21 free fermions in a polyomino of 13 squares

· A B C ·
· · D E ·
F G H I J
K · L M ·

A to M are unit squares. Spinless fermions fill the lowest 21 levels λₙ of the continuum −∇² in their union, which has hard walls. Bound each level and the total energy. Which level is sin πx sin πy?

Bounds are rounded outwards (lower ones down, upper ones up). Gaps and percentages come from the printed bounds.

With area 13, the Li–Yau bound on the sum is 2π×21²/13 ≥ 213.1. Cutting the region into rectangles, and freeing each side that isn't entirely wall, lowers every level. A rectangle's levels are π² times the sum of (half-waves/length)² along x and y:

piece | size | hard on | levels/π²
A | 1×1 | left, bottom, top | (1/2)² + 1 = 5/4; too high: (3/2)² + 1 = 13/4
BCDEHILM | 2×4 | bottom, top | 0 + (1/4)² = 1/16; 0 + (1/2)² = 1/4; (1/2)² + (1/4)² = 5/16; (1/2)² + (1/2)² = 1/2; 0 + (3/4)² = 9/16; (1/2)² + (3/4)² = 13/16; 0 + 1 = 1; 1 + (1/4)² = 17/16; (1/2)² + 1 = 5/4; 1 + (1/2)² = 5/4; 0 + (5/4)² = 25/16; 1 + (3/4)² = 25/16; (1/2)² + (5/4)² = 29/16; 1 + 1 = 2; 0 + (3/2)² = 9/4; too high: (3/2)² + (1/4)² = 37/16
FK | 1×2 | left, bottom, top | (1/2)² + (1/2)² = 1/2; (1/2)² + 1 = 5/4; too high: (1/2)² + (3/2)² = 5/2
G | 1×1 | bottom, top | 0 + 1 = 1; 1 + 1 = 2; too high: 0 + 2² = 4
J | 1×1 | right, bottom, top | (1/2)² + 1 = 5/4; too high: (3/2)² + 1 = 13/4

Hard partitions raise every level:

piece | size | levels/π²
A, G, J | 1×1 | 1 + 1 = 2; too high: 1 + 2² = 5
BCDEHILM | 2×4 | (1/2)² + (1/4)² = 5/16; (1/2)² + (1/2)² = 1/2; (1/2)² + (3/4)² = 13/16; 1 + (1/4)² = 17/16; (1/2)² + 1 = 5/4; 1 + (1/2)² = 5/4; 1 + (3/4)² = 25/16; (1/2)² + (5/4)² = 29/16; 1 + 1 = 2; (3/2)² + (1/4)² = 37/16; (1/2)² + (3/2)² = 5/2; (3/2)² + (1/2)² = 5/2; 1 + (5/4)² = 41/16; (3/2)² + (3/4)² = 45/16; 1 + (3/2)² = 13/4; (3/2)² + 1 = 13/4; too high: (1/2)² + (7/4)² = 53/16
FK | 1×2 | 1 + (1/2)² = 5/4; 1 + 1 = 2; 1 + (3/2)² = 13/4; too high: 2² + (1/2)² = 17/4

Crouzeix–Raviart levels μₙ on triangles of diameter at most h give 1/λₙ ≤ 1/μₙ + (0.1893h)² (Liu). This proves λ₂₇ ≥ 35.8, which lets the Lehmann–Goerisch method turn 26 piecewise polynomial Ritz functions into lower bounds. Level by level, there are four lower bounds and two upper ones:

n | ≥ cut | ≥ enclosing 5×4 box | ≥ Liu | ≥ Lehmann | ≤ Ritz | ≤ partitioned
1 | 0.61 | 1.01 | 2.67 | 2.69516 | 2.69518 | 3.09
2 | 2.46 | 2.19 | 4.59 | 4.61576 | 4.61578 | 4.94
3 | 3.08 | 2.86 | 7.64 | 7.68223 | 7.68225 | 8.02
4 | 4.93 | 4.04 | 7.91 | 8.01286 | 8.01290 | 10.49
5 | 4.93 | 4.16 | 9.48 | 9.57570 | 9.57574 | 12.34
6 | 5.55 | 5.94 | 10.33 | 10.40901 | 10.40904 | 12.34
7 | 8.01 | 6.02 | 11.51 | 11.59049 | 11.59052 | 12.34
8 | 9.86 | 6.93 | 13.30 | 13.40495 | 13.40498 | 15.43
9 | 9.86 | 7.13 | 13.72 | 13.82240 | 13.82243 | 17.89
10 | 10.48 | 8.78 | 14.59 | 14.68977 | 14.68980 | 19.74
11 | 12.33 | 9.10 | 15.99 | 16.10659 | 16.10662 | 19.74
12 | 12.33 | 10.26 | 17.29 | 17.41604 | 17.41606 | 19.74
13 | 12.33 | 10.48 | 17.72 | 17.87170 | 17.87173 | 19.74
14 | 12.33 | 11.44 | 19.60 | 19.73920 | 19.73921 | 19.74
15 | 12.33 | 11.86 | 20.72 | 20.92610 | 20.92615 | 22.83
16 | 15.42 | 12.33 | 22.73 | 22.99327 | 22.99337 | 24.68
17 | 15.42 | 13.42 | 23.90 | 24.19525 | 24.19541 | 24.68
18 | 17.88 | 14.82 | 24.27 | 24.54453 | 24.54466 | 25.30
19 | 19.73 | 15.42 | 25.66 | 26.00054 | 26.00078 | 27.76
20 | 19.73 | 15.81 | 25.84 | 26.14314 | 26.14336 | 32.08
21 | 22.20 | 16.18 | 28.44 | 28.77044 | 28.77098 | 32.08

Below, bracketing sums the cut and partitioned columns, and the finer Liu row and the last row sum theirs. The other rows are separate runs. Rows with a polynomial degree use Lehmann–Goerisch and Ritz, on meshes that are plain or graded towards the re-entrant corners. Liu's totals are compared with the last upper bound.

method | size | total ≥ | total ≤ | gap/upper | time
bracketing | 5 and 5 pieces | 231 | 385 | 40% | –
Liu, h = 0.35 | 580 edges | 300.7 | – | 12% | 70 ms
Liu, h = 0.088 | 9808 edges | 337.9 | – | 0.97% | 1.3 s
degree 2 | 165 functions | no bound, as Ritz value 26 is 37.08 | 356.8 | – | 10 ms
degree 3 | 403 functions | 338.5 | 342.3 | 1.1% | 40 ms
degree 3, graded | 1015 functions | 340.3 | 341.6 | 0.38% | 0.1 s
degree 5, graded | 4671 functions | 341.2051 | 341.2070 | 0.00056% | 0.6 s

The function sin πx sin πy vanishes on every grid line, so 2π² = 19.739… is an exact level. Only the enclosure of λ₁₄ contains it, so it is that level, and simple. It has 13 nodal domains, where Courant's theorem allows 14.